The best shape of cluster for the ionic Hubbard model on the kagome strip at n = 2/5

Spin-½ electrons move on an infinite one-dimensional lattice with sites A, B, C, D and E in each cell. Each cell's bonds, with the far end's cell offset in brackets, are of three types:
  α (spokes): A–B, A–C, A–D, A–E, with t = 1
  β (edges): B–D, C–E, with t = 1.5
  γ (edges): D–B(1), E–C(1), with t = 1.5
Coordination numbers are 4 for A, and 3 for B, C, D and E.

  H = −Σ_bonds t T_ij + Σ_sites [U d_i + ε n_i],

with T_ij = Σ_σ (c†_iσ c_jσ + h.c.), n_i = n_i↑ + n_i↓ and d_i = n_i↑ n_i↓. Here U = 4; ε = −1 on A; ε = 1 on B, C, D and E. There are n = 2/5 electrons per site, or 2 per cell, and e is the ground-state energy per site.

Which of these clusters of six sites gives the highest lower bound on e? Sites are named by position, so B1 is site B of cell 1.
  (a) A0 D0 B1 D1 A2 B2
  (b) A0 D0 E0 B1 C1 D1
  (c) A0 D0 B1 D1 B2 D2
  (d) D0 A1 B1 C1 D1 B2
  (e) A0 B0 D0 E0 B1 C1
  (f) A0 B0 D0 B1 D1 B2
  (g) B0 D0 A1 B1 D1 B2
  (h) A0 B0 D0 A1 B1 D1
  (i) A0 B0 C0 D0 E0 B1

Bounds are rounded outwards (lower ones down, upper ones up). Gaps come from the printed numbers.

Averaging a ground state over the lattice's symmetries keeps its energy and gives equivalent terms equal means. The equivalent sites are B ~ C ~ D ~ E. So if a cluster operator h has the same total coefficient, for each type of term, as one cell of H − μ Σ n_i, then 5e − 2μ = ⟨h⟩, which is at least the lowest level λ of h over all sectors of particle number and Sᶻ. Each bound has its own best μ, and a cluster's means refer to a mixture of the lowest states of h with the right density. A cell has four α bonds, two β bonds and two γ bonds, so with the sites numbered as listed, equal weights are:
cluster | bonds | shape | weight of a bond (α, β, γ) | of a site (A, B)
(a) | α 12 56, β 34, γ 23 46 | path | 2, 2, 1 | 1/2, 1
(b) | α 12 13, β 46, γ 24 35 | path | 2, 2, 1 | 1, 4/5
(c) | α 12, β 34 56, γ 23 45 | path | 4, 1, 1 | 1, 4/5
(d) | α 23 24 25, β 35, γ 13 56 | triangle, three dangling sites | 4/3, 2, 1 | 1, 4/5
(e) | α 12 13 14, β 23, γ 35 46 | triangle, three dangling sites | 4/3, 2, 1 | 1, 4/5
(f) | α 12 13, β 23 45, γ 34 56 | triangle, three dangling sites | 2, 1, 1 | 1, 4/5
(g) | α 34 35, β 12 45, γ 24 56 | triangle, three dangling sites | 2, 1, 1 | 1, 4/5
(h) | α 12 13 45 46, β 23 56, γ 35 | two triangles | 1, 1, 2 | 1/2, 1
(i) | α 12 13 14 15, β 24 35, γ 46 | two triangles, one dangling site | 1, 1, 2 | 1, 4/5

Upper bounds come from trial states. Uncorrelated sites, filled at random so as to minimize just the on-site terms, have energy 0. A Hartree–Fock state (local spins up to 0.12, a net spin of 0.06 per site) gives e ≤ −0.9681. Matrix-product states of bond dimension 16, 40 and 100 give e ≤ −1.0005, −1.0102 and −1.0142. A gap is the distance from a lower bound to −1.0142, relative to the energy 1.0142 gained over the uncorrelated sites.

Each bound is at its best μ. N lists the particle numbers in one optimal mixture, with uncertified probabilities.
cluster | equal weights | optimized weights | gap | N | seconds
(a) | −1.2675 | −1.2663 | 25% | 2 (0.32), 3 (0.68) | 0.3
(b) | −1.3425 | −1.2561 | 24% | 2 (0.66), 3 (0.34) | 0.4
(c) | −1.5520 | −1.2913 | 27% | 2 (0.67), 3 (0.33) | 0.5
(d) | −1.4725 | −1.2075 | 19% | 2 (0.67), 3 (0.33) | 0.4
(e) | −1.4556 | −1.2351 | 22% | 2 (0.66), 3 (0.34) | 0.5
(f) | −1.4118 | −1.2579 | 24% | 2 (0.67), 3 (0.33) | 0.4
(g) | −1.4385 | −1.2418 | 22% | 2 (0.67), 3 (0.33) | 0.3
(h) | −1.2853 | −1.1843 | 17% | 2 (0.38), 3 (0.62) | 0.2
(i) | −1.3033 | −1.2170 | 20% | 2 (0.66), 3 (0.34) | 0.3

Cluster (h) is best after optimization, while with equal weights (a) is best. Reweighting helps (d) most, by 0.2650.

The weights of (c), at μ = −2.32, round to
  h = −4 T_12 − 2.1 T_34 − 0.9 T_56 − 2.13 T_23 − 0.87 T_45 + 4 d_1 + 8.02 d_2 + 4.58 d_3 + 1.31 d_4 + 1.48 d_5 + 0.61 d_6 + 1.32 n_1 + 6.1 n_2 + 3.07 n_3 + 2.29 n_4 + 1.22 n_5 + 0.6 n_6.
With 0, 1, 2, … electrons the lowest levels are about 0.00, −1.35, −1.817, −1.815, −1.50, −0.16, 1.54, 4.27, 7.57, 13.60, 21.18, 33.05, 49.20. The proved minimum gives e ≥ [−1.8172 − 2.32 × 2]/5 ≥ −1.2915. A separate certificate, not shown, has less rounded coefficients, and its own minimum over all particle numbers gives −1.2913.

The weights of (d), at μ = −1.28, round to
  h = −2.78(T_23 + T_25)/2 − 1.22 T_24 − 3 T_35 − 3(T_13 + T_56)/2 + 4 d_2 + 1.89(d_1 + d_6)/2 + 13.06(d_3 + d_5)/2 + 1.05 d_4 + 0.28 n_2 + 0.47(n_1 + n_6)/2 + 8.07(n_3 + n_5)/2 + 0.58 n_4.
The levels are about 0.00, −2.08, −3.475, −3.481, −3.40, −2.93, −2.23, −0.14, 2.20, 7.40, 13.64, 25.06, 38.80. The proved minimum gives e ≥ [−3.4811 − 1.28 × 2]/5 ≥ −1.2083. A separate certificate with less rounded coefficients gives −1.2075.

For (h), at μ = −1.64, h is the sum over rows of the coefficient times the average of the operators.
operators | equal share | mean at equal shares (uncertified) | optimized coefficient, rounded
T_ij on α bonds, total −4:
  T_12, T_46 | 1/2 | 0.67 | 0.47
  T_13, T_45 | 1/2 | 0.91 | −4.47
d_i on B, C, D and E, total 16:
  d_2, d_6 | 1/2 | 0.005 | 1.32
  d_3, d_5 | 1/2 | 0.04 | 14.68
n_i on B, C, D and E, total 10.56:
  n_2, n_6 | 1/2 | 0.20 | 0.74
  n_3, n_5 | 1/2 | 0.50 | 9.82
The terms that leave no choice add −3(T_23 + T_56)/2 − 3 T_35 + 4(d_1 + d_4)/2 + 0.64(n_1 + n_4)/2.
The levels are about 0.00, −1.55, −2.640, −2.642, −2.54, −1.94, −1.26, −0.14, 1.28, 6.65, 13.27, 26.62, 42.40. The proved minimum gives e ≥ [−2.6423 − 1.64 × 2]/5 ≥ −1.1845. A separate certificate with less rounded coefficients gives −1.1843. Equal weights let ⟨n_3⟩ exceed ⟨n_2⟩ by 0.30, and the optimum brings both to about 0.34.

The gap 0.1701 of (h) splits among the terms of H by the difference of their uncertified means:
term | coefficient per site | mean in the bound | in the best trial state | part of the gap
T_ij on α bonds | −0.8 | 0.85782 | 0.75793 | 0.0799
T_ij on β bonds | −0.6 | 0.63939 | 0.59424 | 0.0271
T_ij on γ bonds | −0.6 | 0.57300 | 0.43502 | 0.0828
d_i on A | 0.8 | 0.03734 | 0.06193 | 0.0197
d_i on B, C, D and E | 3.2 | 0.01514 | 0.01175 | −0.0108
n_i on A | −0.2 | 0.62223 | 0.69374 | −0.0143
n_i on B, C, D and E | 0.8 | 0.34444 | 0.32656 | −0.0143

Two shapes can share H, each adding its own λ. Pairing (h) with (i) gives −1.1806, and pairing it with (a), (b), (c), (d), (e), (f) or (g) gains nothing at this precision.

Result: −1.1806 ≤ e ≤ −1.0142, a gap of 16%. The lower bound comes from pairing (h) with (i), by a separate certificate that is not shown. The best mean-field energy found, −0.9681, is too high by 0.0461 to 0.2125.

With U tripled, the optimized bounds become (a) −1.1991, (b) −1.1710, (c) −1.2242, (d) −1.1027, (e) −1.1355, (f) −1.1560, (g) −1.1353, (h) −1.0877 and (i) −1.1153, so the lead is unchanged.